Closed-walk bounds for the Kitaev model on the simplex-decorated square-octagon lattice, K = (3, 1, 3, 2)

Spins 1/2, with their three Pauli matrices Γ, sit on the infinite square-octagon lattice with every site replaced by a fully connected group of sites, one for each of its bonds. Its 2D cell has twelve sites (A1 to A4, B1 to B8), and A4(0,−1) is A4 shifted by (0,−1) cells. Each cell's 18 bonds form four symmetry classes:
class 1, K₁ = 3: A1–B1, A1–B3, A2–B2, A2–B4, A3–B6, A3–B8, A4–B5, A4–B7 (making three-site paths)
class 2, K₂ = 1: B1–B3, B2–B4, B5–B7, B6–B8 (making dimers)
class 3, K₃ = 3: B1–B2, B3–B6, B4–B5, B7–B8 (making dimers)
class 4, K₄ = 2: A1–A4(0,−1), A2–A3(1,0) (making dimers)
A site uses a different Γ for each of its bonds in H = Σ K ΓᵢΓⱼ. Bound the ground-state energy per site, e, without assuming a flux sector.

Bounds are rounded outwards (lower ones down, upper ones up). Gaps come from the printed bounds.

Kitaev's mapping turns H into free Majorana fermions with conserved bond signs uᵢⱼ = −uⱼᵢ = ±1. For the best signs, e = −⟨|ε|⟩/2, averaged over the eigenvalues ε of Mᵢⱼ = iKuᵢⱼ. Row sums show |ε| ≤ 8. The moments μₙ = ⟨εⁿ⟩ count closed walks, and odd loops cancel against their reverses. Let w₁, w₂, w₃, w₄ be the mean product of iu around these loops, from −1 (π flux) to 1:
w₁: B1–B2–B4–B5–B7–B8–B6–B3, one octagon a cell
w₂: A1–B1–B2–B4–B5–B7–B8–A3–B6–B3, four decagons a cell
w₃: A1–B1–B2–B4–B5–A4–B7–B8–B6–B3, two decagons a cell
w₄: A1–B1–B2–A2–B4–B5–A4–B7–B8–A3–B6–B3, one dodecagon a cell
With ΣK² = 22 at A1 and 19 at B1,
  μ₂ = 20
  μ₄ = 636
  μ₆ = 23026
  μ₈ = 887108 + 108w₁
  μ₁₀ = 35457210 + 15120w₁ + 43740w₂ + 21870w₃
  μ₁₂ = 1452193342 + 1322568w₁ + 6298560w₂ + 3149280w₃ + 1062882w₄

Cauchy–Schwarz gives e ≥ −√μ₂/2 ≥ −2.2361. An even polynomial that touches t = |ε| from above at 3 and 6 uses more:
  32076 + 6075t² − 108t⁴ + t⁶ − 26244t = (t − 3)²(t − 6)²(99 + 18t + t²) ≥ 0.
Averaging gives 26244⟨|ε|⟩ ≤ 107914 for any flux. So e ≥ −53957/26244 > −2.0560.

For a trial sector, take u = 1 along each bond as listed, but −1 on A2–B4 and A4–B5, repeated in every cell. Then w₁ = −1, w₂ = 1, w₃ = 1 and w₄ = −1, and this sector has μ₄ = 636 and μ₆ = 23026. Hölder's inequality gives e ≤ −√(μ₂³/μ₄)/2 ≤ −1.7733, and polynomials under |ε| of degree 8, 12, 16, 20 and 60 give −1.9106, −1.9615, −1.9847, −1.9948 and −2.0070. An uncertified band sum is −2.0074.

Any even polynomial above |ε| on [0, 8] bounds e from below once every loop is given its worst flux. A linear program picks one of each degree, and Sturm's theorem checks it. The last two columns describe the uncertified optimum, and like the gap they use the loop relations.
degree | loop types | e ≥ | with loop relations | relative gap to −2.0070 | touches at t | w₁, w₂, w₃, w₄
2 | 0 | −2.2361 | −2.2361 | 11% | 4.5 | –
4 | 0 | −2.1397 | −2.1397 | 6.6% | 3.8, 8.0 | –
6 | 0 | −2.0514 | −2.0514 | 2.2% | 2.5, 6.1 | –
8 | 1 | −2.0386 | −2.0386 | 1.6% | 2.3, 5.9, 8.0 | −1
10 | 3 | −2.0206 | −2.0206 | 0.68% | 1.8, 4.8, 6.5 | −1, 1, 1
12 | 4 | −2.0180 | −2.0180 | 0.55% | 1.7, 4.6, 6.4, 8.0 | −1, 1, 1, −1
14 | 4 | −2.0134 | −2.0134 | 0.32% | 1.5, 3.9, 5.6, 6.6 | −1, 1, 1, −1
16 | 5 | −2.0125 | −2.0125 | 0.27% | 1.5, 3.7, 5.4, 6.6, 8.0 | −1, 1, 1, −1
18 | 13 | −2.0108 | −2.0108 | 0.19% | 1.4, 3.1, 4.8, 6.0, 6.7 | −1, 1, 1, −1
20 | 28 | −2.0104 | −2.0103 | 0.16% | 1.3, 3.0, 4.7, 5.9, 6.7, 8.0 | −1, 1, 1, −1
The 132 loop relations at degree 20 are among the linear inequalities that follow when two loops' signs fix that of a third.

The best lower bound is the table's entry for degree 20 with loop relations, from a separate polynomial that isn't printed. So −2.0103 ≤ e ≤ −2.0070. The 0.0033 between the bounds is too wide for this energy argument to fix the sign of w₁, w₂ or w₃. Only w₁, w₂ and w₃ were tested in this way.